Raising a lower bound with T1 and T2 operators, a few at a time: two C–H σ bonds and one lone pair of pyrrolidine with its C5–H14 bond stretched to 2.75 Å

Pyrrolidine (C₄H₉N, SMILES C1CCNC1, with its heavy atoms numbered from the left), with its C5–H14 bond stretched from 1.09 to 2.75 Å. Bond lengths in Å: C5–H13 1.09. We keep 6 electrons in 6 localized RHF/6-31G orbitals, and freeze the other 34. Filled in the mean field: 1 = σ(C5–H13), 2 = sp(N), 3 = σ(C5–H14). Empty: 4 = σ*(C5–H14), 5 = σ*(C5–H13), 6 = outer sp(N). Outer orbitals lie beyond the valence shells.

Let a_p and b_p remove an up and a down electron from orbital p, and E_pq = a_p†a_q + b_p†b_q. Then H = Σ h_pq E_pq + ½ Σ (pq|rs) (E_pq E_rs − δ_qr E_ps) is defined by these rounded integrals, with h_pq = h_qp and (pq|rs) = (qp|rs) = (rs|pq). Any others are set to zero. That can drop small repulsion integrals, apart from their mean field, which we add to h. With that and the rounding, this H is only a model of the active space. Energies are in millihartree.
h11 = −2509, h22 = −2140, h33 = −1622, h44 = −1781, h55 = −1585, h66 = −964, h12 = −11, h13 = −14, h14 = −31, h15 = −170, h16 = 20, h23 = −99, h24 = 6, h25 = 13, h26 = 197, h34 = −327, h35 = −37, h36 = 39, h45 = −60, h46 = 34, h56 = 16
(11|11) = 702, (11|22) = 265, (11|33) = 273, (11|44) = 386, (11|55) = 646, (11|66) = 263, (22|22) = 698, (22|33) = 206, (22|44) = 281, (22|55) = 262, (22|66) = 579, (33|33) = 398, (33|44) = 378, (33|55) = 267, (33|66) = 205, (44|44) = 445, (44|55) = 377, (44|66) = 270, (55|55) = 646, (55|66) = 259, (66|66) = 524
(13|13) = 14, (14|14) = 29, (15|15) = 160, (24|24) = 29, (26|26) = 125, (34|34) = 155, (35|35) = 10, (45|45) = 21, (46|46) = 19
(11|13) = −13, (11|15) = 14, (11|16) = −20, (11|23) = 28, (11|24) = 28, (11|26) = −21, (11|34) = 134, (11|35) = 26, (11|36) = −15, (11|46) = −32, (22|15) = 35, (22|24) = −94, (22|25) = −13, (22|26) = −154, (22|34) = 62, (22|46) = 42, (33|13) = 14, (33|14) = 16, (33|15) = 43, (33|24) = 30, (33|34) = −47, (33|36) = −10, (44|13) = 11, (44|14) = 12, (44|15) = 88, (44|23) = 11, (44|24) = 29, (44|26) = −33, (44|34) = 49, (44|36) = −20, (44|46) = −24, (55|13) = −14, (55|15) = −11, (55|16) = −19, (55|23) = 26, (55|24) = 26, (55|26) = −23, (55|34) = 130, (55|35) = 24, (55|36) = −15, (55|46) = −33, (66|15) = 33, (66|24) = −70, (66|25) = −10, (66|26) = −106, (66|34) = 59, (66|46) = 29
(13|14) = 19, (13|15) = 14, (13|45) = 13, (14|35) = 11, (14|45) = 21, (15|24) = 10, (15|26) = −10, (15|34) = 44, (15|35) = −10, (15|36) = −10, (15|46) = −17, (15|56) = −10, (23|34) = 27, (24|26) = 33, (24|46) = −16, (26|34) = −15, (26|46) = −29, (34|46) = −24, (35|45) = 12

E₀ is the lowest energy of this finite-basis H for 6 electrons with total spin 0. ⟨H⟩ is linear in the moments γ_pq = ⟨E_pq⟩ and Γ(pq|rs) = ⟨E_pq E_rs⟩ − δ_qr γ_ps, the spin-free one- and two-electron reduced density matrices (RDMs). As H is real, we can take the state to be real, with γ_pq = γ_qp and Γ(pq|rs) = Γ(rs|pq) = Γ(qp|sr). Minimizing ⟨H⟩ over all values of the moments that meet a chosen set of necessary conditions is a semidefinite program, and gives a lower bound (the variational 2-RDM method, or bootstrap).

Our operators are the excitations E_pq, the triplet excitations M_pq = √6 b_p†a_q, the singlet pairs S_pq = b_q a_p + b_p a_q, the triplet pairs T_pq = √6 a_q a_p, the hole pairs S† and T†, and c_p = √2 a_p and c†. The square roots only clear fractions. Averaging a state over all directions of its spin leaves γ and Γ unchanged, so we always do so, for trial states too. Then γ and Γ determine the averages of our operators' products, through ⟨a_p†a_q⟩ = γ_pq/2, ⟨a_p†b_r†b_s a_q⟩ = [2Γ(pq|rs) + Γ(ps|rq)]/6 and ⟨a_p†a_r†a_s a_q⟩ = [Γ(pq|rs) − Γ(ps|rq)]/6, and the same with a and b exchanged.

The N-representability conditions that we impose are:
- Sum rules, two for the number of electrons and one for the total spin: Σ γ_pp = 6, Σ_r Γ(pq|rr) = 5γ_pq and Σ_r Γ(pr|rq) = −γ_pq.
- The square O†O has ⟨O†O⟩ ≥ 0 for every real combination O of the operators in a chosen basis, so that their moment matrix ⟨A†B⟩ is positive semidefinite. It has a block for each type of operator, and the constant 1 counts as type E. Complete blocks give the P (S, T), Q (S†, T†) and G (E, M) conditions.

For a cubic operator O, the three-body terms cancel in the anticommutator {O†, O} = O†O + OO†, which we take as its square. So ⟨{O†, O}⟩ ≥ 0 is one more condition on the same moments (Erdahl). Cubic operators in the basis get blocks of their own, with entries ⟨{A†, B}⟩. The blocks Ec and Ma hold the products E_pq c_r (spin 1/2) and M_pq a_r (spin 3/2), and if complete they give the T2 condition. Sc and Ta hold S_pq c_r (spin 1/2) and T_pq a_r (spin 3/2), and give T1. Not all are independent, as S_pq c_r + S_qr c_p + S_rp c_q = 0.

This H is small enough to diagonalize, so we do that first. To make a trial state, we take the main kets of the exact lowest state, and optimize and round their amplitudes. This trial state, which we don't normalize, gives an upper bound. In its kets, pq creates the singlet pair a_p†b_q† + a_q†b_p†, and pp creates a_p†b_p†.
ψ = 1000|11 22 33⟩ − 399|11 22 44⟩ + 116|11 22 34⟩ − 89|22 33 55⟩ − 58|11 33 66⟩ + 37|22 44 55⟩ − 27|11 24 33⟩ − 26|11 22 45⟩ + 23|11 44 66⟩ + 23|13 22 45⟩ − 22|11 23 44⟩ − 20|11 33 46⟩ − 18|11 33 44⟩ + 16|15 22 44⟩ + 14|11 22 35⟩ − 13|22 33 44⟩ − 12|11 26 44⟩ − 11|15 22 33⟩ − 11|22 34 55⟩ − 10|11 22 36⟩ − 8|15 22 34⟩ + 7|11 26 33⟩ + 7|11 26 34⟩ − 7|11 34 66⟩ + 6|11 24 66⟩ − 6|13 22 55⟩ − 5|11 22 55⟩ + 5|11 36 44⟩ + 5|15 22 36⟩ − 5|15 24 33⟩ + 5|33 55 66⟩ + 4|13 22 44⟩ − 4|14 22 33⟩ + 3|11 22 46⟩ + 3|11 22 66⟩ − 3|11 25 33⟩ + 3|15 26 33⟩ + 3|22 35 44⟩ + 3|24 33 55⟩ − 2|11 23 45⟩ − 2|11 23 66⟩ − 2|13 45 66⟩ − 2|15 22 46⟩ + 2|15 23 44⟩ − 2|22 33 45⟩ + 2|23 44 55⟩ + 2|33 44 55⟩ + 2|33 46 55⟩ − 2|44 55 66⟩ + |11 45 66⟩ + |14 25 33⟩ − |15 26 44⟩ + |15 33 44⟩ − |15 44 66⟩ − |26 34 55⟩ + |26 44 55⟩
Its energy is U ≈ −7886.751, and its correlation energy, counted from its first ket, is 91. The orbitals hold 1.98, 1.99, 1.70, 0.30, 0.02 and 0.01 electrons. By the gap we mean U minus the lower bound, and by a gain or loss a rise or fall of the lower bound. We also use E₀ to judge our progress and decide when to stop.

We start with every linear and quadratic operator in the basis. The bound is then −7890.09.

At each step we look for single operators or small groups that would rule out the current minimizer, and shortlist them, mainly by cheap estimates that use ψ. We try each candidate by solving again, and keep the one that raises the bound most per operator. Those that we show or work through are picked afterwards: the winner, and a sample that favours large gains and violations. Choices are made before rounding, and ties or very near ties are broken arbitrarily. Gains, losses and computed bounds follow from the rounded gaps, so a very small gain or loss shows as zero. Moments, matrix entries, weights and other diagnostics are each rounded from unrounded values, so they can disagree in the last digits, or show as zero when small. Numbers are computed in floating point unless they are called proved. Proved bounds are rounded outwards, and the windows between them come from the printed numbers, as do percentages. By the minimizer we mean the optimal moments, taken near their analytic centre if they aren't unique.

In tables, O combines the new operators, and perhaps some already in the basis, so that its square has a negative average at the minimizer.

Step 1, showing only what we keep:
step | gap | add | O | ⟨{O†, O}⟩ | in ψ | gain
1 | 3.34 | M11a5, M31a4, M41a3 | M11a5 − 0.4 M31a4 + 0.12 M41a3 | −0.012 | 0.0040 | 0.53

Step 2. The gap is 2.811. We try 30 candidates, and show 6.
The off-diagonal moments that lower the minimizer's energy most, relative to ψ, are Γ(15|34) = −0.073 (−0.060 in ψ; coefficient 88 in ⟨H⟩, counting every term with this moment), Γ(22|24) = −0.036 (−0.040 in ψ; coefficient −188 in ⟨H⟩), Γ(14|14) = −0.049 (−0.022 in ψ; coefficient 29 in ⟨H⟩) and Γ(15|44) = −0.030 (−0.026 in ψ; coefficient 176 in ⟨H⟩).
Gains from some candidates: M13a4 and M33a4 → 0.191; M21a5 → 0.003; M31a5 → 0.015; M51a3 → 0.112; S11c5, S13c5 and S35c4 → 0.120; T14a5 → 0.011.
A larger group can help where its members can't. So when progress is slow, we may also add many of a block's operators at once, and repeatedly drop those that the certificate needs least. Of the groups along the way that are small enough for one step (never over 14) and keep over 15% of the gain that the pruning starts with, we take the one that gains most per operator. Blocks that are hardly violated or lack fewer than four operators are left out. A dash means that the operators added gain too little to be worth pruning, or that pruning left no such group. In blocks Ec, Ma and Sc the pruning starts from only 64 of the missing operators.
block | lowest eigenvalue if complete | missing operators | gain from all | group left by pruning | its gain | per operator
Ec | −0.027 | 216 | 2.680 | – | – | –
Ma | −0.025 | 87 | 2.062 | M13a5, M31a5, M34a5, M41a5, M43a4, M43a5, M51a4, M51a5 | 0.691 | 0.086
Sc | −0.024 | 90 | 2.072 | S11c4, S11c5, S44c5 | 0.400 | 0.133
Ta | −0.0065 | 20 | 0.214 | – | – | –
We keep S11c4, S11c5 and S44c5.

Steps 3 to 6, showing only what we keep:
step | gap | add | O | ⟨{O†, O}⟩ | in ψ | gain
3 | 2.411 | M51a3 | M11a5 − 0.34 M31a4 + 0.1 M41a3 + 0.02 M51a3 | −0.0013 | 0.0017 | 0.108
4 | 2.303 | S13c5, S14c5 | S14c5 + 0.5 S13c5 | −0.010 | 0.0019 | 0.114
5 | 2.189 | S55c4 | S14c5 + 0.9 S13c5 + 0.5 S11c5 − 0.03 S55c4 | −0.0029 | 0.0024 | 0.049
6 | 2.140 | M14a5 | M11a5 − 0.3 M31a4 + 0.09 M41a3 − 0.014 M14a5 + 0.01 M51a3 | −0.00091 | 0.0012 | 0.047

The dual solution is a certificate: it writes ⟨H⟩ as the bound plus nonnegative terms, such as weighted squares. A term's slack is its value in ψ, so the slacks add up to the gap and show where the bound, or ψ, falls short. In a tight certificate, an operator's square can therefore have a large weight only if the operator nearly annihilates ψ. A certificate's split into squares isn't unique, so squares that we quote in different places can come from different splits.

Step 7. The gap is 2.093. We try 49 candidates, and show 4.
Slack in each block or other part of the certificate, leaving out any that rounds to zero: E 1.01, M 0.33, S 0.24, S† 0.23, T 0.10, T† 0.05, Ma 0.05, Sc 0.08.
Terms with most slack, taking at most one from each block: the square of E15 + 0.32 E34 + 0.18 E11 − 0.41 + … with weight 332 has 0.33; the square of M33 + M11 + 0.96 M55 + 0.55 M44 + … with weight 33 has 0.13; the square of S34† + 0.93 S22† + 0.37 S11† + 0.31 S15† + … with weight 35 has 0.10.
Off the diagonal, the energy is lowered most by Γ(15|34) = −0.073 (−0.060 in ψ; coefficient 88 in ⟨H⟩), Γ(22|24) = −0.036 (−0.040 in ψ; coefficient −188 in ⟨H⟩) and γ35 = 0.028 (0.018 in ψ; coefficient −74 in ⟨H⟩).
Gains from some candidates: M61a5 → 0.041; S45c1 → 0.032; S56c1 → 0.043; T23a4, T23a6 and T34a6 → 0.060.
We again add many operators at once and prune them. In blocks Ec, Ma and Sc the pruning starts from only 64 of the missing operators.
block | lowest eigenvalue if complete | missing operators | gain from all | group left by pruning | its gain | per operator
Ec | −0.025 | 216 | 1.962 | – | – | –
Ma | −0.019 | 85 | 1.345 | M13a5, M31a5, M33a4, M34a5, M41a4, M41a5, M42a4, M43a5, M44a6, M51a4, M51a5 | 0.345 | 0.031
Sc | −0.023 | 84 | 1.358 | S22c3, S24c3, S33c4, S34c2, S44c3, S45c1 | 0.262 | 0.044
Ta | −0.0083 | 20 | 0.205 | T12a5, T13a5, T14a5, T15a6 | 0.097 | 0.024
We keep S22c3, S24c3, S33c4, S34c2, S44c3 and S45c1.

Steps 8 to 10, showing only what we keep:
step | gap | add | O | ⟨{O†, O}⟩ | in ψ | gain
8 | 1.831 | M61a5 | M11a5 + 0.8 M61a5 − 0.1 M31a4 | −0.0044 | 0.0077 | 0.041
9 | 1.790 | S55c1 | S11c5 + S55c1 − 0.6 S13c5 + 0.5 S45c1 − 0.12 S11c4 + 0.02 S44c5 | −0.0026 | 0.0032 | 0.045
10 | 1.745 | S55c3 | S11c5 − 0.9 S45c1 + 0.7 S13c5 − 0.06 S55c3 − 0.03 S55c4 + 0.02 S44c5 | −0.0013 | 0.0040 | 0.044

If a square averages to −v at the minimizer, forcing it up to zero should raise the bound by about kv²/2, where k is its stiffness. A new operator often gains more than that, since it allows other squares too. One extra solve gives the stiffness of every square: 1/k = gᵀ(∇²Φ)⁻¹g, where g is the gradient of that average with respect to the independent moments, and Φ = −μ Σ log det is the interior-point solver's barrier, summed over the blocks and scalar inequalities, at the central path's point with μ = gap/200.

Step 11. The gap is 1.701. We try 48 candidates, and show 10.
(a) The minimizer has γ55 = 0.0226 (0.0210 in ψ) and γ44 = 0.3002 (0.2986 in ψ). For A = T14a5 and B = T12a5,
⟨{A†, A}⟩ = 6 − 3γ11 − 3γ44 − 3γ55 + Γ(11|44) + Γ(11|55) − Γ(14|41) − Γ(15|51) + Γ(44|55) − Γ(45|54) = −0.0020
⟨{A†, B}⟩ = −3γ24 + Γ(11|24) − Γ(12|41) + Γ(24|55) − Γ(25|54) = −0.0030, ⟨{B†, B}⟩ = 6 − 3γ11 − 3γ22 − 3γ55 + Γ(11|22) + Γ(11|55) − Γ(12|21) − Γ(15|51) + Γ(22|55) − Γ(25|52) = 0.006
So O = A + 0.3B has ⟨{O†, O}⟩ = −0.0033, against 0.00066 in ψ.
Adding T12a5 and T14a5 would give the enlarged matrix the lowest eigenvalue −0.0030, whose eigenvector's square has stiffness 4800, which suggests a gain of 0.022. They gain 0.020, and separately they gain 0.000 and 0.008.
(b) The minimizer has γ55 = 0.0226 (0.0210 in ψ) and γ44 = 0.3002 (0.2986 in ψ). For A = S14c5, B = S45c1, C = S55c3 and D = S33c1,
⟨{A†, A}⟩ = 4 − 2γ11 − 2γ44 − 2γ55 + 2Γ(11|44) + Γ(11|55) + 2Γ(14|41) + Γ(44|55) = 0.0019
⟨{A†, B}⟩ = −2 + γ11 + γ44 + γ55 − Γ(11|44) − Γ(14|41) + Γ(15|51) − Γ(44|55) − Γ(45|54) = −0.0024, ⟨{B†, B}⟩ = 4 − 2γ11 − 2γ44 − 2γ55 + Γ(11|44) + Γ(11|55) + 2Γ(44|55) + 2Γ(45|54) = 0.0151
⟨{A†, C}⟩ = −2Γ(13|45) − 2Γ(15|43) = 0.0296, ⟨{B†, C}⟩ = 2Γ(13|45) = −0.094, ⟨{C†, C}⟩ = 8 − 4γ33 − 8γ55 + 4Γ(33|55) + 4Γ(55|55) = 1.21
⟨{A†, D}⟩ = −2Γ(34|35) = 0.088, ⟨{B†, D}⟩ = 4Γ(34|35) = −0.175, ⟨{C†, D}⟩ = −4Γ(15|35) = −0.04, ⟨{D†, D}⟩ = 8 − 4γ11 − 8γ33 + 4Γ(11|33) + 4Γ(33|33) = 6.66
So O = A − 0.5B − 0.07C − 0.03D has ⟨{O†, O}⟩ = −0.0014, against 0.0026 in ψ.
Adding S33c1 would give eigenvalue −0.0032 and stiffness 6500, so we expect 0.033. It gains 0.044.
(c) The minimizer has Γ(33|55) = 0.0338 (0.0306 in ψ). For A = M31a5 and B = M41a3,
⟨{A†, A}⟩ = 3γ33 − 2Γ(11|33) + Γ(11|55) − Γ(13|31) − Γ(15|51) − 2Γ(33|55) − Γ(35|53) = 0.0024
⟨{A†, B}⟩ = −3Γ(34|35) = 0.132, ⟨{B†, B}⟩ = 3γ44 + Γ(11|33) − 2Γ(11|44) − Γ(13|31) − Γ(14|41) − 2Γ(33|44) − Γ(34|43) = 4.99
So O = A − 0.03B has ⟨{O†, O}⟩ = −0.0010, against 0.0012 in ψ.
Adding M31a5 would give eigenvalue −0.0020 and stiffness 3400, so we expect 0.007. It gains 0.006.
Gains from other candidates: S15c3 → 0.018; S33c2 → 0.038; S34c5 → 0.035; S44c2 → 0.037; S45c3 → 0.030; T12a5, T14a5 and T15a6 → 0.055; T12a5, T23a4 and T23a6 → 0.031.
We keep S33c1, which takes three electrons from σ(C5–H13) and σ(C5–H14).

Step 12. The gap is 1.657. We try 48 candidates, and show 10.
The minimizer has Γ(33|46) = −0.002 (0.002 in ψ; coefficient 0 in ⟨H⟩) and γ66 = 0.0093 (0.0083 in ψ). For A = T23a6 and B = T23a4,
⟨{A†, A}⟩ = 6 − 3γ22 − 3γ33 − 3γ66 + Γ(22|33) + Γ(22|66) − Γ(23|32) − Γ(26|62) + Γ(33|66) − Γ(36|63) = −0.0004
⟨{A†, B}⟩ = −3γ46 + Γ(22|46) − Γ(24|62) + Γ(33|46) − Γ(34|63) = −0.0050, ⟨{B†, B}⟩ = 6 − 3γ22 − 3γ33 − 3γ44 + Γ(22|33) + Γ(22|44) − Γ(23|32) − Γ(24|42) + Γ(33|44) − Γ(34|43) = 0.006
So O = A + 0.6B has ⟨{O†, O}⟩ = −0.0042, against 0.0013 in ψ.
Adding T23a4 and T23a6 would give eigenvalue −0.0032 and stiffness 3500, so we expect 0.018. They gain 0.016, and separately they gain 0.000 and 0.001.
Other candidates:
add | lowest eigenvector of the enlarged matrix | eigenvalue −v | eigenvector's square in ψ | k | kv²/2 | gain
M65a6 | 0.9 M11a5 − 0.4 M65a6 − 0.2 M31a4 + 0.1 M61a5 + … | −0.0013 | 0.0012 | 6300 | 0.005 | 0.005
S11c2, S55c2 | S55c2 + 0.1 S13c5 + 0.09 S11c2 + 0.07 S55c3 + … | −0.012 | 0.035 | 140 | 0.010 | 0.009
S11c3 | 0.6 S45c1 − 0.5 S44c3 − 0.5 S14c5 − 0.03 S11c3 + … | −0.0028 | 0.0010 | 6800 | 0.027 | 0.030
S14c3, S36c4 | 0.7 S44c3 + 0.5 S14c3 − 0.3 S36c4 + 0.2 S11c5 + … | −0.0046 | 0.0035 | 2500 | 0.026 | 0.056
S33c2 | 0.7 S44c3 + 0.5 S24c3 + 0.3 S45c1 + 0.07 S33c2 + … | −0.0024 | 0.0021 | 3700 | 0.011 | 0.041
S34c5 | 0.7 S34c5 − 0.4 S55c1 + 0.3 S14c5 + 0.3 S33c4 + … | −0.0047 | 0.0020 | 3100 | 0.034 | 0.034
T12a5, T14a5 | 0.9 T14a5 + 0.4 T12a5 | −0.0018 | 0.0012 | 4800 | 0.008 | 0.008
T12a5, T23a4, T23a6 | 0.8 T23a6 + 0.5 T23a4 − 0.3 T12a5 | −0.0041 | 0.00088 | 2400 | 0.020 | 0.017
T13a5, T23a4, T23a6 | 0.7 T23a6 + 0.5 T23a4 − 0.4 T13a5 | −0.0040 | 0.0011 | 3100 | 0.025 | 0.021
We keep S33c2, which takes three electrons from sp(N) and σ(C5–H14). To see why S44c3 and S33c2 go together, note that S44c3|11 23 44⟩ = S33c2|11 22 33⟩. These kets have amplitudes −22 and 1000 in ψ, so they cancel in S44c3 + 0.022 S33c2. Its square averages to 0.0065 in ψ, against 0.010 for S44c3 alone.

Step 13. The gap is 1.616. We try 48 candidates, and show 7.
The minimizer has Γ(24|33) = −0.076 (−0.084 in ψ; coefficient 60 in ⟨H⟩) and Γ(23|34) = 0.030 (0.036 in ψ; coefficient 54 in ⟨H⟩). For A = T23a6 and B = T34a6,
⟨{A†, A}⟩ = 6 − 3γ22 − 3γ33 − 3γ66 + Γ(22|33) + Γ(22|66) − Γ(23|32) − Γ(26|62) + Γ(33|66) − Γ(36|63) = 0.0005
⟨{A†, B}⟩ = 3γ24 + Γ(23|34) − Γ(24|33) − Γ(24|66) + Γ(26|64) = −0.0041, ⟨{B†, B}⟩ = 6 − 3γ33 − 3γ44 − 3γ66 + Γ(33|44) + Γ(33|66) − Γ(34|43) − Γ(36|63) + Γ(44|66) − Γ(46|64) = 0.006
So O = A + 0.5B has ⟨{O†, O}⟩ = −0.0021, against 0.0018 in ψ.
Adding T23a6 and T34a6 would give eigenvalue −0.0017 and stiffness 4400, so we expect 0.006. They gain 0.007, though neither helps alone.
Other candidates:
add | eigenvector | −v | in ψ | k | kv²/2 | gain
M33a4 | 0.9 M11a5 − 0.3 M31a4 − 0.2 M33a4 + 0.08 M41a3 + … | −0.00023 | 0.00058 | 160000 | 0.004 | 0.012
M41a2 | M11a5 − 0.3 M31a4 + 0.09 M41a3 − 0.008 M41a2 + … | −0.00033 | 0.00039 | 130000 | 0.007 | 0.016
S11c3 | 0.6 S45c1 − 0.6 S44c3 − 0.5 S14c5 − 0.03 S11c3 + … | −0.0024 | 0.00086 | 7500 | 0.022 | 0.026
S34c5 | 0.7 S34c5 − 0.4 S55c1 + 0.4 S14c5 + 0.2 S33c4 + … | −0.0046 | 0.0019 | 3000 | 0.032 | 0.031
S36c2 | 0.8 S36c2 + 0.5 S34c2 − 0.3 S24c3 − 0.07 S33c2 + … | −0.0048 | 0.0020 | 3100 | 0.036 | 0.028
T23a4, T23a6, T34a6 | 0.8 T23a6 + 0.5 T23a4 + 0.4 T34a6 | −0.0047 | 0.0020 | 4600 | 0.051 | 0.039
We keep S34c5, which takes three electrons from σ(C5–H14), σ*(C5–H14) and σ*(C5–H13). Note that (S34c5)†|11 22 34⟩ = −(S44c5)†|11 22 33⟩. These kets have amplitudes 116 and 1000 in ψ, so they cancel in the adjoint of S34c5 + 0.12 S44c5. Its square averages to 0.0079 in ψ, against 0.10 for S34c5 alone. The new certificate has S34c5 in the square of S34c5 − 0.83 S55c1 − 0.4 S13c5 + 0.11 S44c5 + …, with weight 6.4.

Step 14. The gap is 1.585. We try 48 candidates, and show 9.
(a) The minimizer has Γ(33|46) = −0.002 (0.002 in ψ; coefficient 0 in ⟨H⟩) and Γ(33|66) = 0.0114 (0.0134 in ψ). For A = S36c2, B = S34c2 and C = S33c2,
⟨{A†, A}⟩ = 4 − 2γ22 − 2γ33 − 2γ66 + Γ(22|33) + Γ(22|66) + 2Γ(33|66) + 2Γ(36|63) = 0.0026
⟨{A†, B}⟩ = −2γ46 + Γ(22|46) + 2Γ(33|46) + 2Γ(34|63) = −0.0165, ⟨{B†, B}⟩ = 4 − 2γ22 − 2γ33 − 2γ44 + Γ(22|33) + Γ(22|44) + 2Γ(33|44) + 2Γ(34|43) = 0.097
⟨{A†, C}⟩ = −4γ36 + 2Γ(22|36) + 4Γ(33|36) = −0.073, ⟨{B†, C}⟩ = −4γ34 + 2Γ(22|34) + 4Γ(33|34) = 0.774, ⟨{C†, C}⟩ = 8 − 4γ22 − 8γ33 + 4Γ(22|33) + 4Γ(33|33) = 6.69
So O = A + 0.7B − 0.07C has ⟨{O†, O}⟩ = −0.0058, against 0.0025 in ψ.
Adding S36c2 would give eigenvalue −0.0053 and stiffness 3000, so we expect 0.042. It gains 0.031.
(b) The minimizer has Γ(22|55) = 0.031 (0.042 in ψ). For A = S55c2, B = S11c2 and C = S55c3,
⟨{A†, A}⟩ = 8 − 4γ22 − 8γ55 + 4Γ(22|55) + 4Γ(55|55) = 0.059
⟨{A†, B}⟩ = 4Γ(15|15) = −0.710, ⟨{B†, B}⟩ = 8 − 8γ11 − 4γ22 + 4Γ(11|11) + 4Γ(11|22) = 7.90
⟨{A†, C}⟩ = −4γ23 + 4Γ(23|55) = −0.085, ⟨{B†, C}⟩ = 0, ⟨{C†, C}⟩ = 8 − 4γ33 − 8γ55 + 4Γ(33|55) + 4Γ(55|55) = 1.21
So O = A + 0.1B + 0.1C has ⟨{O†, O}⟩ = −0.0089, against 0.041 in ψ.
Adding S11c2 and S55c2 would give eigenvalue −0.014 and stiffness 140, so we expect 0.014. They gain 0.011, and separately they gain 0.003 and 0.003.
Gains from other candidates: M41a2 → 0.015; S13c4 → 0.015; S14c3 and S36c4 → 0.051; S24c1 → 0.009; S46c2 → 0.015; T12a5, T14a5 and T15a6 → 0.037; T23a4, T23a6 and T34a6 → 0.037.
We keep S36c2, which takes three electrons from sp(N), σ(C5–H14) and outer sp(N). Since S36c2 takes an electron from the nearly empty outer sp(N), and its adjoint puts an electron into the nearly full sp(N), both nearly annihilate ψ, and its square averages to only 0.0025 there. The new certificate has S36c2 in the square of S11c5 − 0.7 S36c2 − 0.58 S34c2 + 0.57 S55c1 + …, with weight 14.

Step 15. The gap is 1.554. We try 48 candidates, and show 13.
Terms with most slack: the square of E15 + 0.2 E11 + 0.17 E55 − 0.6 + … with weight 448 has 0.29; the square of M55 + 0.93 M11 + 0.87 M44 + 0.77 M33 + … with weight 71 has 0.10; the square of T26 − 0.11 T46 − 0.04 T36 + … with weight 185 has 0.08.
(a) The minimizer has Γ(22|55) = 0.031 (0.042 in ψ). For A = S55c2, B = S11c2 and C = S55c3,
⟨{A†, A}⟩ = 8 − 4γ22 − 8γ55 + 4Γ(22|55) + 4Γ(55|55) = 0.058
⟨{A†, B}⟩ = 4Γ(15|15) = −0.709, ⟨{B†, B}⟩ = 8 − 8γ11 − 4γ22 + 4Γ(11|11) + 4Γ(11|22) = 7.90
⟨{A†, C}⟩ = −4γ23 + 4Γ(23|55) = −0.084, ⟨{B†, C}⟩ = 0, ⟨{C†, C}⟩ = 8 − 4γ33 − 8γ55 + 4Γ(33|55) + 4Γ(55|55) = 1.21
So O = A + 0.1B + 0.1C has ⟨{O†, O}⟩ = −0.010, against 0.041 in ψ.
Adding S11c2 and S55c2 would give eigenvalue −0.014 and stiffness 140, so we expect 0.014. They gain 0.010, and separately they gain 0.003 and 0.003.
(b) The minimizer has γ45 = 0.0228 (0.0206 in ψ; coefficient −120 in ⟨H⟩) and Γ(22|55) = 0.031 (0.042 in ψ). For A = T24a6, B = T25a6 and C = T35a6,
⟨{A†, A}⟩ = 6 − 3γ22 − 3γ44 − 3γ66 + Γ(22|44) + Γ(22|66) − Γ(24|42) − Γ(26|62) + Γ(44|66) − Γ(46|64) = 0.0001
⟨{A†, B}⟩ = −3γ45 + Γ(22|45) − Γ(24|52) + Γ(45|66) − Γ(46|65) = −0.0058, ⟨{B†, B}⟩ = 6 − 3γ22 − 3γ55 − 3γ66 + Γ(22|55) + Γ(22|66) − Γ(25|52) − Γ(26|62) + Γ(55|66) − Γ(56|65) = 0.005
⟨{A†, C}⟩ = Γ(23|45) − Γ(25|43) = 0.019, ⟨{B†, C}⟩ = −3γ23 + Γ(23|55) + Γ(23|66) − Γ(25|53) − Γ(26|63) = −0.06, ⟨{C†, C}⟩ = 6 − 3γ33 − 3γ55 − 3γ66 + Γ(33|55) + Γ(33|66) − Γ(35|53) − Γ(36|63) + Γ(55|66) − Γ(56|65) = 0.88
So O = A + 0.9B + 0.05C has ⟨{O†, O}⟩ = −0.0076, against 0.0043 in ψ.
Adding T24a6, T25a6 and T35a6 would give eigenvalue −0.0043 and stiffness 2900, so we expect 0.027. They gain 0.023, though none of them helps alone.
(c) The minimizer has Γ(33|45) = 0.008 (0.004 in ψ; coefficient 0 in ⟨H⟩). For A = T13a5 and B = T13a4,
⟨{A†, A}⟩ = 6 − 3γ11 − 3γ33 − 3γ55 + Γ(11|33) + Γ(11|55) − Γ(13|31) − Γ(15|51) + Γ(33|55) − Γ(35|53) = 0.0001
⟨{A†, B}⟩ = −3γ45 + Γ(11|45) − Γ(14|51) + Γ(33|45) − Γ(34|53) = 0.0058, ⟨{B†, B}⟩ = 6 − 3γ11 − 3γ33 − 3γ44 + Γ(11|33) + Γ(11|44) − Γ(13|31) − Γ(14|41) + Γ(33|44) − Γ(34|43) = 0.005
So O = A − 0.6B has ⟨{O†, O}⟩ = −0.0051, against 0.0029 in ψ.
Adding T13a4 and T13a5 would give eigenvalue −0.0036 and stiffness 3100, so we expect 0.020. They gain 0.019, though neither helps alone.
Gains from other candidates: M41a2 → 0.016; S13c4 and S33c5 → 0.049; S14c3 → 0.029; S14c3 and S16c3 → 0.029; S23c6 → 0.031; S26c3 → 0.031; S26c4 → 0.009; S34c1 → 0.016; S44c6 → 0.025; S46c2 → 0.033.
We keep S46c2, which takes three electrons from sp(N), σ*(C5–H14) and outer sp(N). Since S46c2 takes an electron from the nearly empty outer sp(N), and its adjoint puts an electron into the nearly full sp(N), both nearly annihilate ψ, and its square averages to only 0.0047 there. The new certificate has S46c2 in the square of S11c5 + 0.42 S44c3 + 0.38 S55c1 + 0.27 S46c2 + …, with weight 56.

Step 16. The gap is 1.521. We try 48 candidates, and show 6.
Off the diagonal, the energy is lowered most by Γ(15|34) = −0.070 (−0.060 in ψ; coefficient 88 in ⟨H⟩), Γ(22|24) = −0.036 (−0.040 in ψ; coefficient −188 in ⟨H⟩), Γ(15|44) = −0.0290 (−0.0258 in ψ; coefficient 176 in ⟨H⟩) and Γ(26|26) = −0.119 (−0.115 in ψ; coefficient 125 in ⟨H⟩).
add | eigenvector | −v | in ψ | k | kv²/2 | gain
S11c2, S55c2 | S55c2 − 0.1 S55c1 + 0.09 S11c2 + 0.08 S13c5 + … | −0.015 | 0.034 | 140 | 0.016 | 0.010
S14c3 | 0.6 S44c3 + 0.6 S14c3 + 0.2 S13c5 + 0.2 S24c3 + … | −0.0043 | 0.0040 | 2500 | 0.023 | 0.033
S36c4 | 0.5 S44c3 − 0.4 S13c5 + 0.4 S34c2 − 0.2 S36c4 + … | −0.0013 | 0.0018 | 10000 | 0.008 | 0.013
S44c2 | 0.7 S46c2 + 0.5 S44c2 + 0.2 S44c3 + 0.2 S33c2 + … | −0.0048 | 0.0032 | 1500 | 0.017 | 0.019
T13a4, T13a5, T34a6 | 0.8 T13a5 − 0.5 T13a4 + 0.3 T34a6 | −0.0041 | 0.0026 | 2400 | 0.020 | 0.019
T23a6, T25a6, T34a6 | 0.7 T34a6 + 0.6 T23a6 − 0.4 T25a6 | −0.0040 | 0.0023 | 3800 | 0.030 | 0.030
We keep S14c3, which takes three electrons from σ(C5–H13), σ(C5–H14) and σ*(C5–H14). Note that S14c3|11 22 34⟩ = −0.5 S33c1|11 22 33⟩. These kets have amplitudes 116 and 1000 in ψ, so they cancel in S14c3 + 0.058 S33c1. Its square averages to 0.0083 in ψ, against 0.030 for S14c3 alone. The new certificate has S14c3 in the square of S11c5 + 0.63 S44c3 + 0.45 S13c5 + 0.33 S14c3 + …, with weight 18, and its cross terms with S14c3 supply −30 of the coefficient −62 of γ14 in ⟨H⟩.

Step 17. The gap is 1.488. We try 48 candidates, and show 7.
Gains from some candidates: M41a2 → 0.014; S11c2 and S55c2 → 0.013; S14c2 → 0.011; S23c6 → 0.023; S33c5 → 0.022; S34c6 → 0.019; T13a4 and T13a5 → 0.018.
We again add many operators at once and prune them. In blocks Ec, Ma and Sc the pruning starts from only 64 of the missing operators.
block | lowest eigenvalue if complete | missing operators | gain from all | group left by pruning | its gain | per operator
Ec | −0.024 | 216 | 1.357 | – | – | –
Ma | −0.016 | 84 | 0.758 | M13a5, M22a3, M31a3, M31a5, M34a5, M34a6, M41a2, M41a4, M41a5, M43a4, M43a5, M43a6, M51a5, M63a6 | 0.144 | 0.010
Sc | −0.022 | 70 | 0.753 | S11c3, S22c6, S34c6, S35c1, S44c2, S66c4 | 0.185 | 0.031
Ta | −0.0077 | 20 | 0.116 | T23a6, T24a6, T25a6, T34a6 | 0.045 | 0.011
We keep S11c3, S22c6, S34c6, S35c1, S44c2 and S66c4.

Step 18. The gap is 1.303. We try 48 candidates, and show 6.
add | eigenvector | −v | in ψ | k | kv²/2 | gain
M41a2 | M11a5 − 0.3 M31a4 + 0.09 M41a3 − 0.008 M41a2 + … | −0.00028 | 0.00036 | 140000 | 0.005 | 0.012
S11c6, S55c6 | 0.9 S11c6 + 0.2 S11c5 − 0.1 S34c6 − 0.09 S46c2 + … | −0.0086 | 0.028 | 160 | 0.006 | 0.016
S33c6 | 0.6 S34c6 + 0.5 S44c3 + 0.3 S46c2 − 0.2 S33c6 + … | −0.0021 | 0.0021 | 7200 | 0.016 | 0.031
S44c6 | 0.6 S22c6 + 0.5 S34c6 + 0.4 S44c3 + 0.07 S44c6 + … | −0.0020 | 0.0029 | 7600 | 0.015 | 0.032
S45c2 | 0.4 S36c2 + 0.4 S34c2 + 0.4 S55c1 − 0.3 S45c2 + … | −0.0018 | 0.0035 | 5900 | 0.010 | 0.013
T13a4, T13a5 | 0.9 T13a5 − 0.4 T13a4 | −0.0017 | 0.0013 | 5900 | 0.009 | 0.009
We keep S44c6, which takes three electrons from σ*(C5–H14) and outer sp(N). Note that (S34c6)†|11 22 34⟩ = −(S44c6)†|11 22 33⟩. These kets have amplitudes 116 and 1000 in ψ, so they cancel in the adjoint of S34c6 + 0.12 S44c6. Its square averages to 0.010 in ψ, against 0.10 for S34c6 alone.

Step 19. The gap is 1.271. We try 48 candidates, and show 13.
Slack by part: E 0.65, M 0.19, S 0.06, S† 0.10, T 0.05, T† 0.02, Ma 0.03, Sc 0.17.
(a) The minimizer has Γ(22|24) = −0.0382 (−0.0402 in ψ; coefficient −188 in ⟨H⟩) and γ44 = 0.3013 (0.2986 in ψ). For A = S22c6, B = S24c6, C = S44c6 and D = S66c4,
⟨{A†, A}⟩ = 8 − 8γ22 − 4γ66 + 4Γ(22|22) + 4Γ(22|66) = 0.0067
⟨{A†, B}⟩ = −4γ24 + 4Γ(22|24) + 2Γ(24|66) = −0.00132, ⟨{B†, B}⟩ = 4 − 2γ22 − 2γ44 − 2γ66 + 2Γ(22|44) + Γ(22|66) + 2Γ(24|42) + Γ(44|66) = 0.0057
⟨{A†, C}⟩ = 4Γ(24|24) = −0.138, ⟨{B†, C}⟩ = −4γ24 + 4Γ(24|44) + 2Γ(24|66) = 0.174, ⟨{C†, C}⟩ = 8 − 8γ44 − 4γ66 + 4Γ(44|44) + 4Γ(44|66) = 6.67
⟨{A†, D}⟩ = −4Γ(24|26) = 0.135, ⟨{B†, D}⟩ = 2γ26 − 2Γ(24|46) − 2Γ(26|44) − 2Γ(26|66) = 0.018, ⟨{C†, D}⟩ = 4γ46 − 4Γ(44|46) − 4Γ(46|66) = −0.02, ⟨{D†, D}⟩ = 8 − 4γ44 − 8γ66 + 4Γ(44|66) + 4Γ(66|66) = 6.77
So O = A − B + 0.05C − 0.02D has ⟨{O†, O}⟩ = −0.0014, against 0.0020 in ψ.
Adding S24c6 would give eigenvalue −0.0015 and stiffness 14000, so we expect 0.016. It gains 0.034.
(b) The minimizer has Γ(22|55) = 0.029 (0.042 in ψ). For A = S55c2 and B = S11c2,
⟨{A†, A}⟩ = 8 − 4γ22 − 8γ55 + 4Γ(22|55) + 4Γ(55|55) = 0.051
⟨{A†, B}⟩ = 4Γ(15|15) = −0.709, ⟨{B†, B}⟩ = 8 − 8γ11 − 4γ22 + 4Γ(11|11) + 4Γ(11|22) = 7.90
So O = A + 0.1B has ⟨{O†, O}⟩ = −0.012, against 0.045 in ψ.
Adding S11c2 and S55c2 would give eigenvalue −0.021 and stiffness 120, so we expect 0.026. They gain 0.020, and separately they gain 0.003 and 0.002.
Gains from other candidates: E26c6, E55c2 and E66c2 → 0.006; M22a4, M22a5 and M23a4 → 0.009; M41a2 → 0.011; S11c6 and S55c6 → 0.015; S15c2 → 0.019; S16c2 → 0.008; S26c4 → 0.034; S26c5 → 0.007; T13a5, T25a6 and T34a6 → 0.011; T23a4, T25a6 and T34a6 → 0.009; T25a6 and T34a6 → 0.009.
We keep S24c6, which takes three electrons from sp(N), σ*(C5–H14) and outer sp(N).

At steps 3, 8, 13 and 18 we also tried adding many operators at once and pruning them, but got no better small group. With 34 operators added, the bound is −7887.988 and the gap is 1.237. We stop here to keep the program small.

To judge what completing one block would gain, we can add up kv²/2 over the negative eigenvectors that it would have at the last minimizer:
block | lowest eigenvalue | Σ kv²/2 | gain
Ec | −0.026 | 1.8 | 1.106
Ma | −0.016 | 0.51 | 0.578
Sc | −0.023 | 0.36 | 0.502
Ta | −0.0053 | 0.085 | 0.130
Completing every cubic block would leave a gap of 0.127.

To see which of the first 18 choices still matter, we take each out of the final basis in turn:
operators | gain when added | loss if removed now
M11a5, M31a4, M41a3 | 0.53 | 0.159
S11c4, S11c5, S44c5 | 0.400 | 0.342
M51a3 | 0.108 | 0.064
S13c5, S14c5 | 0.114 | 0.215
S55c4 | 0.049 | 0.074
M14a5 | 0.047 | 0.020
S22c3, S24c3, S33c4, S34c2, S44c3, S45c1 | 0.262 | 0.520
M61a5 | 0.041 | 0.039
S55c1 | 0.045 | 0.054
S55c3 | 0.044 | 0.105
S33c1 | 0.044 | 0.052
S33c2 | 0.041 | 0.058
S34c5 | 0.031 | 0.047
S36c2 | 0.031 | 0.044
S46c2 | 0.033 | 0.044
S14c3 | 0.033 | 0.050
S11c3, S22c6, S34c6, S35c1, S44c2, S66c4 | 0.185 | 0.234
S44c6 | 0.032 | 0.055

The sum-of-squares certificate for the conditions that we chose, rounded to rational numbers and verified in exact arithmetic, proves E₀ ≥ −7887.988. These are some of its main squares:
weight | operator | slack
167 | E55 + 0.98 E11 + 0.57 E44 − 3.16 + … | 0.11
81 | E34 + 0.39 E43 + 0.23 E24 + 0.22 E44 + … | 0.22
88 | S11c5 + 0.51 S22c6 + 0.33 S44c3 + 0.29 S33c4 + … | 0.03
72 | M11a5 − 0.27 M31a4 + 0.08 M41a3 + 0.07 M61a5 + … | 0.04
20 | S44c3 + 0.46 S34c2 + 0.38 S34c6 + 0.34 S36c2 + … | 0.03
13 | S46c2 − 0.45 S34c2 − 0.4 S36c2 + 0.3 S44c2 + … | 0.03
Note that E34|11 22 44⟩ = E43|11 22 33⟩. These kets have amplitudes −399 and 1000 in ψ, so they cancel in E34 + 0.4 E43. Its square averages to 0.059 in ψ, against 0.32 for E34 alone.

With the trial state, we have proved −7887.988 ≤ E₀ ≤ −7886.750, a window of 1.238, or 1.4% of ψ's correlation energy. Our earlier diagonalization gave E₀ ≈ −7886.830, so the lower bound is off by 1.158 and the upper by 0.080.